The zero-point energy of springs on the complete bipartite graph of 2 + 4 sites

Each site has a position x and a momentum p = −i∂/∂x. Enclose the lowest eigenvalue E₀ of
  (a) 2H = Σ pᵢ² + x₁² + x₂² + 4x₃² + 4x₄² + 4x₅² + 4x₆² + (x₁ − x₃)² + (x₁ − x₄)² + (x₁ − x₅)² + (x₁ − x₆)² + (x₂ − x₃)² + (x₂ − x₄)² + (x₂ − x₅)² + (x₂ − x₆)²
  (b) 2H = Σ pᵢ² + 4x₁² + 4x₂² + 4x₃² + 4x₄² + 4x₅² + 4x₆² + (x₁ − x₃)² + (x₁ − x₄)² + (x₁ − x₅)² + (x₁ − x₆)² + (x₂ − x₃)² + (x₂ − x₄)² + (x₂ − x₅)² + (x₂ − x₆)²

Bounds are rounded outwards (lower ones down, upper ones up), and the rounded matrix W has its diagonal lowered where the proof needs it. Percentages come from the rounded numbers as printed.

(a) The potential is xᵀKx/2, with K = [[5, 0, −1, −1, −1, −1], [0, 5, −1, −1, −1, −1], [−1, −1, 6, 0, 0, 0], [−1, −1, 0, 6, 0, 0], [−1, −1, 0, 0, 6, 0], [−1, −1, 0, 0, 0, 6]]. Dropping the springs gives E₀ ≥ 5, and a product of Gaussians gives E₀ ≤ ½Σ√Kᵢᵢ = √5 + 2√6 ≤ 7.1351. The exact answer is ½ tr √K, so let W be a rounded, symmetric √K. With A = ∇ + Wx and R = K − W², 2H = A†·A + ΣWᵢᵢ + xᵀRx. If R is diagonally dominant then R ⪰ 0, and ½ tr W is a lower bound. The energy of the state exp(−xᵀWx/2) exceeds that by ¼ tr(RW⁻¹), which is at most (tr R)/(4w) if W ⪰ w > 0.

Take W = [[2, 0, −0.2, −0.2, −0.2, −0.2], [0, 2, −0.2, −0.2, −0.2, −0.2], [−0.2, −0.2, 2.3, 0, 0, 0], [−0.2, −0.2, 0, 2.3, 0, 0], [−0.2, −0.2, 0, 0, 2.3, 0], [−0.2, −0.2, 0, 0, 0, 2.3]].
Then R = [[0.84, −0.16, −0.14, −0.14, −0.14, −0.14], [−0.16, 0.84, −0.14, −0.14, −0.14, −0.14], [−0.14, −0.14, 0.63, −0.08, −0.08, −0.08], [−0.14, −0.14, −0.08, 0.63, −0.08, −0.08], [−0.14, −0.14, −0.08, −0.08, 0.63, −0.08], [−0.14, −0.14, −0.08, −0.08, −0.08, 0.63]], whose diagonal dominates by 0.12, 0.12, 0.11, 0.11, 0.11, 0.11. So E₀ ≥ 6.6. Gershgorin's discs give w = 1.2, and E₀ ≤ 6.6 + 4.2/(4·1.2) = 7.475, which does not improve on the earlier upper bound.

Take W = [[2.16, −0.04, −0.22, −0.22, −0.22, −0.22], [−0.04, 2.16, −0.22, −0.22, −0.22, −0.22], [−0.22, −0.22, 2.42, −0.02, −0.02, −0.02], [−0.22, −0.22, −0.02, 2.42, −0.02, −0.02], [−0.22, −0.22, −0.02, −0.02, 2.42, −0.02], [−0.22, −0.22, −0.02, −0.02, −0.02, 2.42]].
Then R = [[0.1392, −0.0208, −0.0144, −0.0144, −0.0144, −0.0144], [−0.0208, 0.1392, −0.0144, −0.0144, −0.0144, −0.0144], [−0.0144, −0.0144, 0.0456, −0.0008, −0.0008, −0.0008], [−0.0144, −0.0144, −0.0008, 0.0456, −0.0008, −0.0008], [−0.0144, −0.0144, −0.0008, −0.0008, 0.0456, −0.0008], [−0.0144, −0.0144, −0.0008, −0.0008, −0.0008, 0.0456]], whose diagonal dominates by 0.0608, 0.0608, 0.0144, 0.0144, 0.0144, 0.0144. So E₀ ≥ 7. Gershgorin's discs give w = 1.24, and E₀ ≤ 7 + 0.4608/(4·1.24) = 5497/775 ≤ 7.0930.

Hence 7 ≤ E₀ ≤ 7.0930, a gap of 4.4% of the upper bound on what the springs add (7.093 − 5 = 2.093). Numerically (uncertified) E₀ ≈ 7.0495, so the lower bound has 53% of the slack.

(b) Now K = [[8, 0, −1, −1, −1, −1], [0, 8, −1, −1, −1, −1], [−1, −1, 6, 0, 0, 0], [−1, −1, 0, 6, 0, 0], [−1, −1, 0, 0, 6, 0], [−1, −1, 0, 0, 0, 6]]. Without springs, E₀ ≥ 6, and a product of Gaussians gives E₀ ≤ ½Σ√Kᵢᵢ = 2√2 + 2√6 ≤ 7.7275.

Take W = [[2.7, 0, −0.2, −0.2, −0.2, −0.2], [0, 2.7, −0.2, −0.2, −0.2, −0.2], [−0.2, −0.2, 2.3, 0, 0, 0], [−0.2, −0.2, 0, 2.3, 0, 0], [−0.2, −0.2, 0, 0, 2.3, 0], [−0.2, −0.2, 0, 0, 0, 2.3]].
Then R = [[0.55, −0.16, 0, 0, 0, 0], [−0.16, 0.55, 0, 0, 0, 0], [0, 0, 0.63, −0.08, −0.08, −0.08], [0, 0, −0.08, 0.63, −0.08, −0.08], [0, 0, −0.08, −0.08, 0.63, −0.08], [0, 0, −0.08, −0.08, −0.08, 0.63]], whose diagonal dominates by 0.39, 0.39, 0.39, 0.39, 0.39, 0.39. So E₀ ≥ 7.3. Gershgorin's discs give w = 1.9, and E₀ ≤ 7.3 + 3.62/(4·1.9) = 591/76 ≤ 7.7764, which does not improve on the earlier upper bound.

Take W = [[2.75, −0.05, −0.2, −0.2, −0.2, −0.2], [−0.05, 2.75, −0.2, −0.2, −0.2, −0.2], [−0.2, −0.2, 2.35, 0, 0, 0], [−0.2, −0.2, 0, 2.35, 0, 0], [−0.2, −0.2, 0, 0, 2.35, 0], [−0.2, −0.2, 0, 0, 0, 2.35]].
Then R = [[0.275, 0.115, 0.01, 0.01, 0.01, 0.01], [0.115, 0.275, 0.01, 0.01, 0.01, 0.01], [0.01, 0.01, 0.3975, −0.08, −0.08, −0.08], [0.01, 0.01, −0.08, 0.3975, −0.08, −0.08], [0.01, 0.01, −0.08, −0.08, 0.3975, −0.08], [0.01, 0.01, −0.08, −0.08, −0.08, 0.3975]], whose diagonal dominates by 0.12, 0.12, 0.1375, 0.1375, 0.1375, 0.1375. So E₀ ≥ 7.45. Gershgorin's discs give w = 1.9, and E₀ ≤ 7.45 + 2.14/(4·1.9) = 1469/190 ≤ 7.7316, which does not improve on the earlier upper bound.

Hence 7.45 ≤ E₀ ≤ 7.7275, a gap of 16% of the upper bound on what the springs add (7.7275 − 6 = 1.7275). Numerically E₀ ≈ 7.6696, so the lower bound has 79% of the slack.